Certifying the spin gap of a C₁₀H₁₀ anion with one heptagon in the Hubbard model

The neutral parent is C₁₀H₁₀, with the SMILES C=C1C=CC(=C)C(=C)C=C1. Its 10 carbons, numbered in that order, have one π orbital each, and the 10 bonds are 1–2–3–4–5–6, 7–8, 9–10, 2–10, 5–7 and 7–9. The Hamiltonian is H = −t Σ hᵢⱼ + U Σ nᵢ↑nᵢ↓, where hᵢⱼ = Σσ (c†ᵢσ cⱼσ + h.c.) hops along a bond. Here t = 1 and U = 4, so energies are in units of t.

For 11 π electrons in this finite lattice model, E(S) is the lowest energy with total spin S. Which spin lies lowest, and by how much?

Bounds are rounded outwards (lower ones down, upper ones up). Gaps and percentages come from the rounded numbers.

The Hückel levels are −2.219, −1.693, −1.356, −0.477, −0.404, 0.332, 0.738, 1, 1.984 and 2.095, so 11 free electrons leave an open shell, with one in the orbital at 0.332. Atom by atom, the frontier orbital is (0.53, −0.17, −0.23, 0.25, 0.15, −0.45, 0.15, −0.45, 0.25, −0.23) at 0.332. The table has the first four of the five possible spins.

S | multiplets | free electrons | E(S) ≤ (Lanczos vector)
1/2 | 27,720 | −11.97 | −2.710
3/2 | 19,800 | −10.82 | −2.176
5/2 | 4,950 | −9.35 | −1.678
7/2 | 440 | −6.01 | 0.125

The trial states suggest Δ = E(3/2) − E(1/2) ≈ 0.534, but a positive lower bound on Δ needs a lower bound on E(3/2) above −2.710. We minimize ⟨H⟩ over moments for which ⟨A†B⟩ is a positive semidefinite matrix, and verify the dual solution in interval arithmetic. The sector enters as ⟨A†Z⟩ = 0 for Z = Σnᵢ − 11 and the total Sᶻ − S and S⁺, which annihilate a multiplet's top state. Moments are averaged over the symmetry (3↔10, 4↔9, 5↔7, 6↔8). Rung 0 draws A and B from 1, cᵢσ, nᵢ, nᵢ↑nᵢ↓, cᵢ↑cᵢ↓ and the spins Sᵢ, and each later rung adds a family, all together with adjoints, spin-rotated images and i ↔ j.

rung | added | moments | seconds | E(1/2) ≥ | E(3/2) ≥ | Δ ≥ | Δ ≤
0 | – | 331 and 331 | 0.3 | −7.966 | −6.814 | −4.104 | 5.790
1 | nᵢ↓cᵢ↑ on the 10 atoms | 473 and 473 | 0.5 | −3.808 | −3.394 | −0.684 | 1.632
2 | Sᶻᵢcⱼ↑ + S⁻ᵢcⱼ↓ on the 10 bonds | 988 and 988 | 1.9 | −3.253 | −2.821 | −0.111 | 1.077
3 | Sᶻᵢcₖ↑ + S⁻ᵢcₖ↓ on the 13 pairs i, k two bonds apart | 2191 and 2191 | 16 | −3.107 | −2.728 | −0.018 | 0.931
4 | c†ⱼ↓cᵢ↑cᵢ↓ on the 10 bonds | 3310 and 3310 | 37 | −3.075 | −2.685 | 0.025 | 0.899
5 | c†ᵢσ cⱼσ′ and cᵢσ cⱼσ′ on the 10 bonds | 3892 and 3892 | 51 | −3.030 | −2.632 | 0.078 | 0.854

Rung 4 is the first to prove Δ > 0, and the last bracket is 145% as wide as the expected gap. For the other spins, rung 1 without the condition on S⁺ gives E(S) ≥ −2.496 for all S ≥ 5/2. So the ground state is a doublet, and these bounds put every other spin at least 0.078 higher. The differences of each rung's two lower bounds, 0.414, 0.432, 0.379, 0.390 and 0.398 from rung 1 on, are only estimates. At rung 3, a rotation-invariant mixture with only ⟨S²⟩ ≥ 15/4 has 1047 moments and gives E(3/2) ≥ −3.140, a loss of 0.412. Keeping Sᶻ = 3/2 but dropping the condition on S⁺ gives −2.729, a loss of 0.001.

Some uncertified moments at rung 5, beside the symmetry-averaged trial states', are:

moment | S = 1/2, optimum | S = 1/2, trial | S = 3/2, optimum | S = 3/2, trial
⟨Sᶻ₁⟩ | 0.187 | 0.247 | 0.332 | 0.422
⟨Sᶻ₂⟩ | −0.022 | −0.048 | 0.006 | −0.005
⟨Sᶻ₃⟩ | 0.031 | 0.021 | 0.136 | 0.175
⟨Sᶻ₄⟩ | 0.025 | 0.010 | 0.118 | 0.193
⟨Sᶻ₅⟩ | −0.010 | −0.030 | 0.029 | −0.003
⟨Sᶻ₆⟩ | 0.121 | 0.149 | 0.298 | 0.177
⟨h₁₂⟩ | 1.027 | 1.057 | 0.834 | 0.694
⟨h₂₃⟩ | 0.857 | 0.816 | 0.914 | 0.998
⟨h₃₄⟩ | 1.148 | 1.215 | 0.953 | 0.799
⟨h₄₅⟩ | 0.868 | 0.804 | 0.940 | 0.945
⟨h₅₆⟩ | 1.095 | 1.159 | 0.860 | 1.027
⟨h₅₇⟩ | 0.749 | 0.683 | 0.828 | 0.616
electrons per orbital at −0.477 | 1.689 | 1.710 | 1.401 | 1.680
electrons per orbital at −0.404 | 1.672 | 1.692 | 1.352 | 1.092
electrons per orbital at 0.332 | 0.936 | 1.068 | 1.012 | 0.974
electrons per orbital at 0.738 | 0.410 | 0.327 | 0.729 | 0.929
electrons per orbital at 1.000 | 0.356 | 0.312 | 0.526 | 0.426

For other values of U the first rungs give these lower bounds on Δ.

U | E(1/2) ≤ | E(3/2) ≤ | difference | rung 1 | rung 2 | rung 3
1 | −9.150 | −8.221 | 0.929 | 0.621 | 0.765 | 0.799
2 | −6.701 | −5.937 | 0.764 | 0.083 | 0.402 | 0.458
8 | 3.198 | 3.509 | 0.311 | −1.351 | −0.540 | −0.407
16 | 12.453 | 12.615 | 0.162 | −1.642 | −0.725 | −0.559